Closing an energy window from both sides: 10 electrons in 8 orbitals of the molecule O=CCS with its O–C2 bond stretched to 2.50 Å

The molecule C₂H₄OS (SMILES O=CCS, with its heavy atoms numbered from the left), with its O–C2 bond stretched from 1.20 to 2.50 Å. Bond lengths in Å: C2–C3 1.50. We keep 10 electrons in 8 localized RHF/cc-pVDZ orbitals, and freeze the other 30. Filled in the mean field: 1 = s(O), 2 = σ(C2–C3), 3 = sp(C2), 4 = p′(O), 5 = p(O). Empty: 6 = p(C2), 7 = p′′(O), 8 = σ*(C2–C3).

H = Σ h_pq E_pq + ½ Σ (pq|rs)(E_pq E_rs − δ_qr E_ps), where E_pq = a_p†a_q + b_p†b_q, and a and b annihilate up and down electrons. Our bounds are for this finite model, defined by these rounded integrals, with h_pq = h_qp, (pq|rs) = (qp|rs) = (rs|pq) and all others zero. Repulsion integrals under 6 were replaced by their mean field. All energies are in millihartree.
h11 = −5632, h22 = −3387, h33 = −3530, h44 = −4950, h55 = −4950, h66 = −3000, h77 = −4915, h88 = −2421, h12 = 6, h13 = −56, h17 = 128, h18 = −31, h23 = −149, h24 = 3, h25 = −3, h26 = −6, h27 = −104, h28 = −294, h34 = 1, h37 = 370, h38 = −21, h46 = 70, h48 = −38, h56 = 64, h58 = 33, h67 = −1, h68 = 16, h78 = −19
(11|11) = 800, (11|22) = 176, (11|33) = 279, (11|44) = 767, (11|55) = 767, (11|66) = 203, (11|77) = 743, (11|88) = 178, (22|22) = 719, (22|33) = 415, (22|44) = 175, (22|55) = 175, (22|66) = 488, (22|77) = 205, (22|88) = 637, (33|33) = 603, (33|44) = 274, (33|55) = 274, (33|66) = 515, (33|77) = 321, (33|88) = 428, (44|44) = 792, (44|55) = 713, (44|66) = 202, (44|77) = 692, (44|88) = 177, (55|55) = 792, (55|66) = 202, (55|77) = 692, (55|88) = 177, (66|66) = 598, (66|77) = 239, (66|88) = 486, (77|77) = 749, (77|88) = 208, (88|88) = 621
(13|13) = 8, (14|14) = 156, (15|15) = 156, (17|17) = 147, (23|23) = 20, (26|26) = 31, (28|28) = 150, (36|36) = 65, (37|37) = 54, (38|38) = 29, (45|45) = 39, (47|47) = 38, (57|57) = 38, (68|68) = 31
(11|18) = 6, (11|27) = 24, (11|28) = 19, (11|37) = −114, (11|38) = −7, (11|46) = −17, (11|48) = 8, (11|56) = −18, (11|58) = −7, (22|17) = −21, (22|23) = 14, (22|26) = 6, (22|27) = −20, (22|37) = 68, (22|38) = 42, (22|46) = 6, (22|56) = 6, (33|17) = −42, (33|23) = 24, (33|28) = 99, (33|37) = 85, (33|38) = −7, (33|56) = 6, (44|18) = 6, (44|27) = 22, (44|28) = 19, (44|37) = −103, (44|38) = −7, (44|46) = −18, (44|48) = 8, (44|56) = −16, (44|58) = −6, (55|18) = 6, (55|27) = 22, (55|28) = 19, (55|37) = −103, (55|38) = −7, (55|46) = −15, (55|48) = 7, (55|56) = −19, (55|58) = −7, (66|17) = −28, (66|23) = 20, (66|27) = −8, (66|28) = 112, (66|37) = 88, (66|38) = 6, (66|46) = 8, (66|56) = 8, (66|78) = −6, (77|17) = −10, (77|18) = 6, (77|27) = 23, (77|28) = 29, (77|37) = −103, (77|38) = −7, (77|46) = −14, (77|48) = 6, (77|56) = −15, (77|58) = −6, (88|17) = −22, (88|23) = 9, (88|27) = −17, (88|37) = 71, (88|38) = 30, (88|46) = 6, (88|56) = 6
(12|17) = 6, (13|17) = −33, (23|28) = 16, (23|37) = 7, (23|38) = 17, (26|36) = 25, (26|68) = 29, (27|37) = −6, (28|37) = 24, (28|38) = −8, (28|78) = −8, (34|47) = −9, (35|57) = −9, (36|67) = 17, (36|68) = 21, (38|78) = 9

We want a narrow window on the energy E of the lowest singlet. Is the lower bound or the trial state more at fault? The variational 2-RDM (two-electron reduced density matrix) lower bound, or bootstrap, is a semidefinite program. Its unknowns are the one- and two-body moments (expectation values), and it minimizes ⟨H⟩ under conditions that the true state meets. The moments that it finds, the minimizer, need not be those of any state. They can be taken real, and averaged over spin rotations. We start with the sum rules ⟨N⟩ = 10, ⟨E_pq N⟩ = 10⟨E_pq⟩ and ⟨S²⟩ = 0, and with ⟨O†O⟩ ≥ 0 for every O that removes two electrons (the P condition), adds two (Q) or moves one (G). At each step we try further conditions, going on to larger ones, up to a limit, if none gains much. We shortlist them by their results, and from that list keep the cheapest that gains at least nine tenths as much as the best. We then try some larger trial states, and take the smallest that would gain more than that condition did. As if full CI were out of reach, we allow at most 999 coefficients.

For orbital 1, say, α1 = a1†a1, β1 = b1†b1, α1′ = 1 − α1, n1 = E11, m1 = 2 − n1, q1 = n1 − 1, S1 is its spin, and z1, s1 and d1 project on zero, single and double occupation. A configuration lists the number of electrons in each orbital. The upper bound comes from a cheap configuration-interaction (CI) trial state, here CI in the configurations 22121110, 22221100, 21221110, 20121112, 21121111, 12221110, 22021120 and 22122010, at −25977.539. Its main configurations, with their weights rounded down, are 22121110 75.7%, 22221100 18.9%, 21221110 3.6%, 22021120 0.60%, 20121112 0.41%, 22122010 0.21%. We start from the minimizer's likeliest configuration, and add others, now and later, in order of their gains in perturbation theory. Numbers are computed in floating point unless they are called proved. Proved bounds are rounded outwards. Unproved energies and gains can be off by 1 in their last digit, as we round them so that they add up. Working uses the printed numbers, an expectation value given without working uses the unrounded moments, and a 0 may be a small number rounded.

Step 1. P, Q and G give −26002.774, which leaves a gap of 25.235. We show a few of the moments, rounded, in units of 10⁻⁴. We mostly pick ones that differ a lot from the trial state's, or that a test below depends on.
moment | meaning | trial state | minimizer
m5 | holes in p(O) | 9978 | 5005
q7 | excess electrons in p′′(O) | −1834 | −1969
m2n8 | holes in σ(C2–C3) times electrons in σ*(C2–C3) | 184 | 456
m2q7 | holes in σ(C2–C3) times excess electrons in p′′(O) | 0 | 264
m3q7 | holes in sp(C2) times excess electrons in p′′(O) | 122 | 1454
S4·S6 | spin correlation of p′(O) and p(C2) | 0 | −2433
E82² | a pair from σ(C2–C3) to σ*(C2–C3) | −1123 | −1875
Against the trial state, the minimizer changes the terms of H that move no electrons by +14.27. Among the others, it saves most on moving a pair from σ(C2–C3) to σ*(C2–C3) (−11.28), then an electron from p(O) to p(C2) (−5.81), then a pair from sp(C2) to p′′(O) (−5.78).

Erdahl's T1 condition is ⟨O†O + OO†⟩ ≥ 0 for any sum O of products of three annihilators. The three-body terms cancel. T2 is like T1, but for products of a creator followed by two annihilators. The negative eigenvalues of the whole T1 matrix, over spin orbitals, add up to −6346 in those units, with most weight on products of the orbitals 366 (12%), 367 (9%), 268 (8%) and 278 (7%). Those of T2 add up to −35300, led by 7†36 (4%), 5†36 (3%), 6†37 (3%) and 3†36 (3%).

To find the numbered tests, we scan thousands of simple inequalities at the minimizer, and pick a few that it breaks, favouring short ones with a large estimated gain.

(1) An odd number of electrons in σ(C2–C3), p′′(O) and σ*(C2–C3) leaves a net spin. With Y = m2 − q7 − n8 and T = S2 + S7 − S8, Y + 2Tz is odd, so its square is at least 1, and averaging over rotations gives 3Y² + 4T² ≥ 3.
⟨Y²⟩ = ⟨1 + m2 + n8 + 2 z2 − s7 + 2 d8 − 2 m2q7 − 2 m2n8 + 2 q7n8⟩ = 10000 + 623 + 244 + 2(131) − 6434 + 2(110) − 2(264) − 2(456) + 2(−7) = 3461
⟨T²⟩ = ⟨¾ s2 + ¾ s7 + ¾ s8 + 2 S2·S7 − 2 S2·S8 − 2 S7·S8⟩ = ¾(360) + ¾(6434) + ¾(24) + 2(−236) − 2(−2) − 2(19) = 4607.5
⟨3Y² + 4T² − 3⟩ = 3(3461) + 4(4607.5) − 30000 = −1187, which is impossible. The trial state gives 646.

(2) X = m3 − q7, or 3 less the electrons in sp(C2) and p′′(O), takes integer values, so X² ≥ X.
⟨X⟩ = ⟨m3 − q7⟩ = 6974 − (−1969) = 8943
⟨X²⟩ = ⟨1 + m3 + 2 z3 − s7 − 2 m3q7⟩ = 10000 + 6974 + 2(401) − 6434 − 2(1454) = 8434
⟨½X(X − 1)⟩ = ½(8434) − ½(8943) = −254.5, which is impossible. The trial state gives 0.

T2′ extends T2 by letting each of its two squares add its own single annihilators, on any of the same orbitals, to O. Braces limit O to some orbitals. Three sets in braces give the orbitals for each of O's three factors. We can ask that a few orbitals have a positive reduced density matrix, with only the electron numbers and spins that the other orbitals can complete. Its higher moments are new unknowns, shared with any other condition on those orbitals.
A condition's cost is its number of Lagrange multipliers: one for an equation or inequality, and r(r + 1)/2 for each spin block with r rows, which makes 6304 for P, Q and G. Its least eigenvalue is that of its matrix at the current minimizer, in the moments' units, with a row for each distinct product of operators. Its gain is the rise in the bound when we add it and solve again. A density matrix has a row for each allowed state. Higher moments are chosen to make the least eigenvalue as large as possible, even where kept conditions share them.
To search for good orbitals for a type of condition, we estimate the gains of many choices, solve with up to three of the most promising, and list the best. Other candidates may just take the orbitals of a numbered test. In all we solve with 10 conditions, and list 6.
condition | cost | least eigenvalue | gain
(2) for every choice of orbitals | 28 | – | 0.397
density matrix of {2,7,8} | 105 | −4.1 | 0.287
density matrix of {2,6,8} | 105 | −4.8 | 1.639
T2 on {4,5,6}†{3,7}{2,3,7} | 345 | −352 | 0.831
T2 on {2,3,8} | 423 | −70 | 1.229
T2′ on {2,3,8} | 606 | −70 | 1.261
We keep the density matrix of {2,6,8}, and the gap falls to 23.596.

We can also lower the upper bound. The trial state has 16 coefficients, one for each spin-adapted configuration, and we try some with more.
trial state | coefficients | fall in energy
the same CI with 20221102 and 22121101 added | 19 | 3.416
CI with a fixed number of electrons in each group of orbitals (2 in {1}, 2 in {2,8}, 2 in {3,7}, 3 in {4,5}, 1 in {6}) | 34 | −16.616
CISD (up to two electrons moved from 22121110) | 376 | 4.728
CI with at most two singly occupied orbitals | 476 | −37.620
We move to the same CI with 20221102 and 22121101 added, at −25980.955, and the gap falls to 20.180.

Step 2.
moment | meaning | trial state | minimizer
m5 | holes in p(O) | 9979 | 4969
m3q7 | holes in sp(C2) times excess electrons in p′′(O) | 115 | 1179
S3·S8 | spin correlation of sp(C2) and σ*(C2–C3) | −1 | 34
S4·S6 | spin correlation of p′(O) and p(C2) | 0 | −2590
E65 | an electron from p(O) to p(C2) | 493 | 935

The negative eigenvalues of T1 add up to −5820, led by 366 (10%), 367 (9%), 336 (8%) and 377 (7%). Those of T2 add up to −31667, led by 7†36 (5%), 6†37 (4%), 5†36 (3%) and 3†36 (3%).

(3) The spin of sp(C2) can couple to σ*(C2–C3) only while that holds one electron, and S3·S8 is −¾ in a singlet and ¼ in a triplet. So S3·S8 ≤ ¼ s8.
⟨¼ s8 − S3·S8⟩ = ¼(54) − 34 = −20.5, which is impossible. The trial state gives 7.3.

(4) X = 2 m1 + m3 − q7 takes integer values, so X² ≥ X.
⟨X⟩ = ⟨2 m1 + m3 − q7⟩ = 2(27) + 7169 − (−1850) = 9073
⟨X²⟩ = ⟨1 + 4 m1 + m3 + 8 z1 + 2 z3 − s7 + 4 m1m3 − 4 m1q7 − 2 m3q7⟩ = 10000 + 4(27) + 7169 + 8(3) + 2(356) − 6926 + 4(8) − 4(9) − 2(1179) = 8725
⟨½X(X − 1)⟩ = ½(8725) − ½(9073) = −174, which is impossible. The trial state gives 25.7.

Three-positivity is ⟨O†O⟩ ≥ 0 for every O with terms of degree one and three, with the three-body moments as new unknowns.
We solve with 11 conditions, and list 7.
condition | cost | least eigenvalue | gain
(3) for every choice of orbitals | 56 | – | 0.116
T2′ on {3,8} | 81 | −25 | 0.082
density matrix of {2,3,8} | 105 | −5.0 | 1.446
(4) for every choice of orbitals | 168 | – | 0.182
T1 on {2,3,6,8} | 220 | −65 | 1.866
T2′ on {2,3,8} | 606 | −65 | 0.940
three-positivity on {2,3,8} | 1094 | −41 | 1.277
We keep T1 on {2,3,6,8}, and the gap falls to 18.314.

trial state | coefficients | fall in energy
the same CI with 20221111 and 21021121 added | 23 | 1.331
the same CI with 20221111, 21021121, 21221101, 02221120, 22121011, 22022020, 22220200 and 21222010 added | 31 | 2.845
CI with no singly occupied orbital (DOCI) | 56 | −42.629
CISD (up to two electrons moved from 22121110) | 376 | 1.312
We move to the same CI with 20221111, 21021121, 21221101, 02221120, 22121011, 22022020, 22220200 and 21222010 added, at −25983.800, and the gap falls to 15.469.

Step 3.
moment | meaning | trial state | minimizer
m5 | holes in p(O) | 9967 | 5169
z3 | sp(C2) empty | 64 | 389
S4·S6 | spin correlation of p′(O) and p(C2) | 0 | −2483
E64 | an electron from p′(O) to p(C2) | 0 | 1000
E53E76 | electrons from sp(C2) to p(O) and from p(C2) to p′′(O) | −84 | −2755
Against the trial state, the minimizer changes the terms of H that move no electrons by +10.11. Among the others, it saves most on moving an electron from p′(O) to p(C2) (−5.58), then an electron from p(O) to p(C2) (−5.02), then a pair from sp(C2) to p′′(O) (−4.10).

The negative eigenvalues of T1 add up to −5369, led by 366 (13%), 367 (11%), 336 (8%) and 377 (8%). Those of T2 add up to −29558, led by 7†36 (5%), 5†36 (4%), 6†37 (3%) and 3†36 (3%).

(5) This tests the amplitude for moving two electrons from sp(C2) and p(C2) to p(O) and p′′(O) with the T2 operators u = b7†a6b6, v = a3†a4a6 and w = a3†a5a6, writing (u,v) for ⟨u†v + vu†⟩.
(u,u) = ⟨α6β6β7′ + α6′β6′β7⟩ = ⟨½ − ½ s6 − ½ q6q7⟩ = 107
(v,v) = ⟨α3′α4α6 + α3α4′α6′⟩ = ⟨¼ m3 + ¼ m4 − ¼ m3m4 + ¼ m3q6 − ¼ m4q6 − ⅓ S3·S4 − ⅓ S3·S6 + ⅓ S4·S6⟩ = 1085
(w,w) = ⟨α3′α5α6 + α3α5′α6′⟩ = ⟨¼ m3 + ¼ m5 − ¼ m3m5 + ¼ m3q6 − ¼ m5q6 − ⅓ S3·S5 − ⅓ S3·S6 + ⅓ S5·S6⟩ = 1112
(u,v) = ⟨−a4†b7†b6a3⟩ = ⟨−⅓ E43E76 − ⅙ E73E46⟩ = 387
(u,w) = ⟨−a5†b7†b6a3⟩ = ⟨−⅓ E53E76 − ⅙ E73E56⟩ = 494
(v,w) = ⟨−a5†a4 + a5†a4α3′ + a5†a4α6⟩ = ⟨−⅓ E54 + ⅙ E54m3 + ⅙ E54q6 + ⅙ E53E34 − ⅙ E64E56⟩ = −137
For O = 3u − v − w, (O,O) = 9(107) + 1085 + 1112 − 6(387) − 6(494) + 2(−137) = −2400, which is impossible. The trial state gives 2367.

(6) The spin of p(C2) can couple to sp(C2) only while that holds one electron. So S3·S6 ≤ ¼ s3.
⟨¼ s3 − S3·S6⟩ = ¼(6482) − 1685 = −64.5, which is impossible. The trial state gives 15.9. Mixing in 64.5/80.4 ≈ 80% of the trial state would repair it, so alone it can close at most that much of the gap.

We solve with 12 conditions, and list 9.
condition | cost | least eigenvalue | gain
(6) alone | 1 | – | 0.071
(5) with any coefficients | 6 | −223 | 0.354
(6) for every choice of orbitals | 56 | – | 0.105
T2 on {3,7}†{6}{4,5,6} | 65 | −360 | 0.682
density matrix of {3,6,7} | 105 | −20 | 0.993
density matrix of {2,3,8} | 105 | −3.3 | 0.597
T2 on {2,3,8} | 423 | −37 | 0.296
T1 on {3,4,5,6,7} | 875 | −404 | 1.612
T2 on {2,3,4,5,6,7}†{3,6,7}{3,6,7} | 1656 | −408 | 1.324
We keep T1 on {3,4,5,6,7}, and the gap falls to 13.857.

trial state | coefficients | fall in energy
the same CI with 22120210 and 22221001 added | 33 | 0.301
the same CI with 22120210, 22221001, 20021122 and 22111210 added | 36 | 0.479
multireference CISD (up to two electrons moved from 22121110 or 22221100) | 422 | 1.191
CISDT (up to three electrons moved from 22121110) | 876 | 1.682
We move to CISDT (up to three electrons moved from 22121110), at −25985.482, and the gap falls to 12.175.

Step 4.
moment | meaning | trial state | minimizer
m5 | holes in p(O) | 9111 | 5416
m2m3 | holes in σ(C2–C3) times holes in sp(C2) | 125 | 294
S4·S6 | spin correlation of p′(O) and p(C2) | −472 | −2343
E73 | an electron from sp(C2) to p′′(O) | −3838 | −3809
E72E37 | electrons from σ(C2–C3) to p′′(O) and from p′′(O) to sp(C2) | −2624 | −3240

The negative eigenvalues of T1 add up to −2623, led by 367 (12%), 278 (11%), 248 (8%) and 258 (8%). Those of T2 add up to −13029, led by 7†36 (4%), 3†28 (3%), 7†37 (3%) and 3†37 (3%).

(7) This tests the amplitude for moving an electron from σ(C2–C3) to sp(C2) with the T2 operators u = b3†a2b8, v = b3†a3b8 and w = b7†a7b8.
(u,u) = ⟨α2β3′β8 + α2′β3β8′⟩ = ⟨½ m2 − ¼ m2m3 − ¼ m2n8 + ¼ m3n8 + ⅓ S2·S3 − ⅓ S2·S8 − ⅓ S3·S8⟩ = 192
(v,v) = ⟨α3β3′β8 + α3′β3β8′⟩ = ⟨½ m3 − z3 − ⅔ S3·S8⟩ = 3572
(w,w) = ⟨α7β7′β8 + α7′β7β8′⟩ = ⟨½ s7 − ⅔ S7·S8⟩ = 3804
(u,v) = ⟨−a3†a2 + a3†a2β3′ + a3†a2β8⟩ = ⟨−½ E32 + ½ m3E32 + ⅓ E32n8 + ⅙ E82E38⟩ = −855
(u,w) = ⟨−a7†b3†b7a2⟩ = ⟨−⅙ E32 − ⅙ E32q7 − ⅓ E72E37⟩ = 767
(v,w) = ⟨−a3†b7†b3a7⟩ = ⟨⅔ S3·S7⟩ = −2584
For O = 16u + 3v − w, (O,O) = 256(192) + 9(3572) + 3804 + 96(−855) − 32(767) − 6(−2584) = −6016, which is impossible. The trial state gives 6072.

We solve with 18 conditions, and list 9. From a long list like this one we also drop some at random, but never the best of all.
condition | cost | least eigenvalue | gain
(7) with any coefficients | 6 | −23 | 0.130
T2 on {3,7}†{8}{2,3,7} | 99 | −38 | 0.251
T2′ on {2,3,8} | 606 | −34 | 0.260
T2 on {2,3,4,5,6,7}†{3,6,7}{3,6,7} | 1656 | −96 | 0.316
density matrices of {3,4,6,7} and {3,5,6,7} | 1804 | −6.8 | 4.486
T2 on {2,3,7,8}†{2,8}{2,3,4,7,8} | 2486 | −62 | 0.729
T1 on {2,3,4,6,7,8} | 2695 | −97 | 2.204
T2′ on {2,3,4,5,6,7}†{2,3,7}{3,6,7} | 5322 | −362 | 3.009
three-positivity on {3,5,6,7} | 5732 | −233 | 2.096
We keep the density matrices of {3,4,6,7} and {3,5,6,7}, and the gap falls to 7.689.

trial state | coefficients | fall in energy
the same CI with 20212102, 20012122 and 20022022 added | 879 | 0.543
the same CI with 20212102, 20012122, 20022022, 20220202, 00221122, 10212112, 20211202 and 20020222 added | 885 | 0.566
The condition gained more, so the trial state stays.

We stop here, at our limit of four steps.

These four additions cost 3004. Leaving out each addition in turn would lose 0.572, 1.524, 0.000 and 4.486. So T1 on {3,4,5,6,7} could now be dropped. For comparison, with the last trial state, P, Q and G would leave 8.333 with all of T1 at a cost of 15792, or 4.532 with all of T2′ at a cost of 164856.

For the conditions that we kept, the Lagrange multipliers write H as a constant plus terms with nonnegative expectation values (a sum-of-squares certificate, too long to print). Rounding them and the trial state, checking in exact arithmetic and rounding the result outwards proves −25993.172 ≤ E ≤ −25985.481.
Evaluating the certificate in the trial state shows where the remaining gap is, rounded so as to add up: 0.600 in P, 0.955 in Q, 3.248 in G, 0.171 in the density matrix of {2,6,8}, 0.403 in T1 on {2,3,6,8} and 2.312 in the density matrices of {3,4,6,7} and {3,5,6,7}. The other condition has under 0.001. Full CI, which is affordable here, gives −25986.064, so 0.582 of the gap is the trial state's own error.